Free energy of the Ising antiferromagnet in a field on the diamond lattice

The infinite diamond lattice has sites A and B in each cell (x,y,z). The bonds are A–B, A–B(−1,0,0), A–B(0,−1,0), A–B(0,0,−1) and their translates, where a bare letter means cell 0. Each site has a spin + or −, and δᵢⱼ is 1 for equal spins and 0 otherwise, while uᵢ is 1 for + and 0 for −. The Boltzmann weight has a factor (1/2)^δᵢⱼ for each bond and 4^uᵢ for each site. Up to a shift of the energy's zero, that is H = −ΣJσᵢσⱼ − hΣσᵢ with βJ = −0.347 and βh = 0.693. Z sums these weights on a box of N sites with free boundaries. Bound p = lim (ln Z)/N, which is −βf per site.

Bounds are rounded outwards (lower ones down, upper ones up). Gaps and percentages come from the printed numbers.

Give the states +, − independent probabilities (15/16, 1/16) on A; (5/19, 14/19) on B. By Gibbs–Bogoliubov, p is at least any state's entropy plus its mean log weight, here 0.4051 + (89/152) ln(1/2) + 0.6003 ln 4, so p ≥ 0.8314.

Order the sites by z, then y, then x, then letter, and write the weight as a product of one factor W per site, which depends on that site and on a few earlier ones, its shield. Summing over the last site turns its W into a number R(shield), and so on backwards, so each site multiplies Z by between min R and max R. Moving a positive factor from some sites in one W to their translates in another leaves p unchanged, and can make R more even. Each site is numbered 0, and its shield 1, 2, … is the first k of its list, but always includes those before the semicolon, with which it interacts.
A: B(−1,0,0), B(0,−1,0), B(0,0,−1); B(1,−1,0), B(0,1,−1), B(1,0,−1), B(1,1,−1), B(2,−1,0), B(0,2,−1), B(−1,2,−1), B(−1,1,−1)
B: A; B(1,−1,0), B(0,1,−1), B(1,0,−1), B(−1,0,0), B(1,1,−1), B(2,−1,0), B(0,2,−1), B(0,−1,0), B(−1,2,−1), B(−1,1,−1)

With nothing moved, only the sites that interact with site 0 matter.
A: W = (1/2)^(δ₀₁ + δ₀₂ + δ₀₃) · 4^u₀, so R(+−−) = R(−+−) = R(−−+) = 2 + 1/4 = 9/4, R(−−−) = 4 + 1/8 = 33/8, and otherwise R = 3/2.
B: W = (1/2)^δ₀₁ · 4^u₀, so R(+) = 2 + 1 = 3, R(−) = 4 + 1/2 = 9/2.
Hence 3/2 × 3 ≤ e^(2p) ≤ 33/8 × 9/2, and 0.752 ≤ p ≤ 1.461.

At k = 1, move factors from 1 of A to 0 of B; 2 of A to 0 of B; 3 of A to 0 of B and 1 of B to 0 of A.
A: W = (1/2)^(δ₀₁ + δ₀₂ + δ₀₃) · 4^u₀ · (15/11)^(u₁ + u₂ + u₃) · (6/7)^u₀, so R(+++) = 1.0867 + 2.5357 ≈ 3.622, R(++−) = R(+−+) = R(−++) = 1.594 + 0.930 = 2.524, R(+−−) = R(−+−) = R(−−+) = 2.338 + 0.341 = 2.679, R(−−−) = 3.429 + 0.125 = 3.554.
B: W = (1/2)^δ₀₁ · 4^u₀ · (11/15)^(3u₀) · (7/6)^u₁, so R(+) = 0.920 + 1.167 = 2.087, R(−) = 1.577 + 0.500 = 2.077.
Hence, rounding outwards, 2.523 × 2.077 ≤ e^(2p) ≤ 3.623 × 2.087, and 0.828 ≤ p ≤ 1.012.

Next, arbitrary moved factors are optimized for each side separately, the lower one by a local search. The upper bound is then the Markov entropy decomposition, which replaces the entropy per site by that of a site given its shield. Gaps are relative to Δ = p − 0.6931, the gain over uniformly random states, which is 0.202 at the midpoint of the best bounds.
k | shield states | p ≥ | p ≤ | gap/Δ | time
1 | 10 | 0.862 | 1.007 | 72% | 0.1 s
2 | 12 | 0.865 | 0.951 | 43% | 0.1 s
3 | 16 | 0.868 | 0.951 | 41% | 0.1 s
4 | 32 | 0.874 | 0.919 | 22% | 0.2 s
5 | 64 | 0.877 | 0.915 | 19% | 0.2 s
7 | 256 | 0.883 | 0.910 | 13% | 0.4 s
9 | 1,024 | 0.886 | 0.904 | 8.9% | 2 s
11 | 4,096 | 0.889 | 0.901 | 5.9% | 36 s

Adding B(1,−1,0) for A and B(1,0,−1) for B at k = 4 divides the gap by 1.8, while adding B(0,1,−1) for B at k = 3 removes 3.5% of it. The Bethe approximation, 0.8917, is not excluded by the bounds. At k = 7, the upper bound is 1.461 with nothing moved, 1.007 with one-site factors, 0.921 with pairs and 0.910 with triples, as with all factors.

The local distribution that attains the k = 11 upper bound has, uncertified, ⟨δᵢⱼ⟩ = 0.352 and ⟨uᵢ⟩ = 0.610, against 0.293 and 0.600 in the product state. With the weight 4^(uᵢ) changed to w^(uᵢ), w = 3 gives p ≤ 0.729 and w = 16/3 gives p ≤ 1.080. As p is convex in ln w, with slope ⟨uᵢ⟩, chords to p ≥ 0.889 prove 0.55 ≤ ⟨uᵢ⟩ ≤ 0.67, averaged over sites.